Charge transfer with four strictly correlated electrons on 8 sites of a triangular lattice

A finite lattice model has four electrons, at most one per site. Along two unit vectors at 60°, the sites are A (4,0), B (3,1), C (1,2), D (2,2), E (1,3), F (2,3), G (0,4), H (2,4):

      A
     B
  C D
   E F
  G   H

The Coulomb pair energy 60/r is rounded to w = 60, 35, 30, 23, 20, 17, 15 at squared distances r² = 1, 3, 4, 7, 9, 12, 16. For 0 ≤ x ≤ 0.8 the mean occupations are ρ = A 1 − x, B 1 − x, C 0.4, D 0.5, E 0.2 + x, F 0.4, G 0.2 + x, H 0.3. A plan is a mixture of configurations (lists of occupied sites) with these means, and V(x) is the least mean repulsion of any plan.

The pair energies are
   B  C  D  E  F  G  H
A 60 23 30 20 23 15 17
B    35 60 30 35 20 23
C       60 60 35 35 23
D          60 60 30 30
E             60 60 35
F                35 60
G                   30

Lower bounds. For a potential u on the sites, let c be the least of repulsion minus summed u over the 70 configurations. Averaging over a plan gives V(x) ≥ c + Σ u_i ρ_i(x), a line of slope u_E + u_G − u_A − u_B. Each u below is optimal at the stated x, and a configuration that attains c is in brackets.
1. At x = 0, u = (27, 73, 36, 80, 45, 40, 0, 5) has c = 211 − 176 = 35 (ABCF) and Σuρ = 180.9 − 55x, so V ≥ 215.9 − 55x.
2. At x = 0.8, u = (0, 29, 74, 78, 119, 74, 64, 30) has c = 221 − 267 = −46 (ACEF) and Σuρ = 172.8 + 154x, so V ≥ 126.8 + 154x.
3. Lines 1 and 2 cross at x ≈ 0.43, where u = (23, 68, 46, 78, 79, 46, 23, 0) has c = 228 − 216 = 12 (ABCE) and Σuρ = 187.2 + 11x, so V ≥ 199.2 + 11x.
4. Lines 1 and 3 cross at x ≈ 0.25, where u = (31, 68, 43, 75, 60, 43, 15, 0) has c = 228 − 202 = 26 (ABCE) and Σuρ = 185.9 − 24x, so V ≥ 211.9 − 24x.
5. Lines 2 and 3 cross at x ≈ 0.51, where u = (0, 29, 63, 78, 108, 74, 53, 30) has c = 221 − 245 = −24 (ACEF) and Σuρ = 164 + 132x, so V ≥ 140 + 132x.
6. Lines 1 and 4 cross at x ≈ 0.13, where u = (22, 68, 34, 75, 51, 43, 6, 0) has c = 211 − 167 = 44 (ABCF) and Σuρ = 169.7 − 33x, so V ≥ 213.7 − 33x.
7. Lines 3 and 4 cross at x ≈ 0.36, where u = (34, 68, 46, 78, 68, 46, 23, 0) has c = 228 − 216 = 12 (ABCE) and Σuρ = 196 − 11x, so V ≥ 208 − 11x.
8. Lines 3 and 5 cross at x ≈ 0.49, where u = (11, 56, 35, 66, 80, 46, 23, 0) has c = 228 − 193 = 35 (ABEF) and Σuρ = 153 + 36x, so V ≥ 188 + 36x.
9. Lines 3 and 8 cross at x ≈ 0.45, where u = (22, 67, 46, 77, 80, 46, 23, 0) has c = 228 − 215 = 13 (ABCE) and Σuρ = 184.9 + 14x, so V ≥ 197.9 + 14x.

Upper bounds. At both ends, and wherever the highest line changes, a plan attains it:
x = 0: 0.4 ABCF + 0.2 ABDG + 0.2 ABDH + 0.1 ABDE + 0.1 ABEH costs 0.4·211 + 0.2·215 + 0.2·220 + 0.1·260 + 0.1·185 = 215.9.
Lines 1 and 6, x = 2.2/22 = 0.1: 0.4 ABCF + 0.3 ABDG + 0.1 ABEH + 0.1 ADEH + 0.1 BDEH costs 0.4·211 + 0.3·215 + 0.1·185 + 0.1·192 + 0.1·238 = 210.4.
Lines 6 and 4, x = 1.8/9 = 0.2: 0.2 ABCF + 0.2 ABDG + 0.2 ADEH + 0.2 BCFG + 0.1 ABDE + 0.1 ABEH costs 0.2·211 + 0.2·215 + 0.2·192 + 0.2·195 + 0.1·260 + 0.1·185 = 207.1.
Lines 4 and 7, x = 3.9/13 = 0.3: 0.3 ADEH + 0.3 BCFG + 0.2 ABDG + 0.1 ABCE + 0.1 ABEF costs 0.3·192 + 0.3·195 + 0.2·215 + 0.1·228 + 0.1·228 = 204.7.
Lines 7 and 3, x = 8.8/22 = 0.4: 0.4 BCFG + 0.3 ADEH + 0.1 ABDE + 0.1 ABEG + 0.1 ADEG costs 0.4·195 + 0.3·192 + 0.1·260 + 0.1·205 + 0.1·215 = 203.6.
Lines 3 and 9, x = 1.3/3 = 13/30: 11/30 BCFG + 0.3 ADEH + 2/15 ADEG + 1/15 ABEG + 1/15 BDEG + 1/30 ABCE + 1/30 ABEF costs (11/30)·195 + 0.3·192 + (2/15)·215 + (1/15)·205 + (1/15)·260 + (1/30)·228 + (1/30)·228 = 6119/30.
Lines 9 and 8, x = 9.9/22 = 0.45: 0.35 BCFG + 0.25 ADEH + 0.2 ADEG + 0.05 ABEF + 0.05 ABEG + 0.05 BCEH + 0.05 BDEG costs 0.35·195 + 0.25·192 + 0.2·215 + 0.05·228 + 0.05·205 + 0.05·206 + 0.05·260 = 204.2.
Lines 8 and 5, x = 48/96 = 0.5: 0.3 ADEG + 0.3 BCFG + 0.2 ADEH + 0.1 BCEH + 0.1 BEFG costs 0.3·215 + 0.3·195 + 0.2·192 + 0.1·206 + 0.1·240 = 206.
Lines 5 and 2, x = 13.2/22 = 0.6: 0.3 ADEG + 0.2 BCFG + 0.2 DEGH + 0.1 ACEF + 0.1 BCEH + 0.1 BEFG costs 0.3·215 + 0.2·195 + 0.2·245 + 0.1·221 + 0.1·206 + 0.1·240 = 219.2.
x = 0.8: 0.3 CEFG + 0.3 DEGH + 0.2 ADEG + 0.1 BCEG + 0.1 BEFG costs 0.3·285 + 0.3·245 + 0.2·215 + 0.1·240 + 0.1·240 = 250.
Mixing neighbouring plans attains it in between, so V is exact throughout. Its greatest sag below its end-to-end chord is 31.21, and relative to that the largest gap was 37% with 2 lines, 12% with 3, 6.6% with 4, 3.3% with 5 to 7 and 0.14% with 8.

At a kink two potentials are optimal, so their difference stops a combination of counts n from fluctuating:
x | slope | in every optimal plan
0.1 | −55 → −33 | 11n(EG) + 8n(F) + 3n(C) = 11, and also n(CEG) = 1
0.2 | −33 → −24 | n(ACEG) = 2
0.3 | −24 → −11 | 5n(EG) − 3n(BH) = 2
0.4 | −11 → 11 | n(E) − n(A) = 0
13/30 | 11 → 14 | n(E) − n(ABD) = −1
0.45 | 14 → 36 | n(EFGH) = 2
0.5 | 36 → 132 | 2n(GH) − 16n(D) − 39n(A) − 55n(B) = −53, and also n(AB) = 1
0.6 | 132 → 154 | n(CEG) = 2
For any bias b between 36 and 132, V(x) − bx is least at x = 0.5.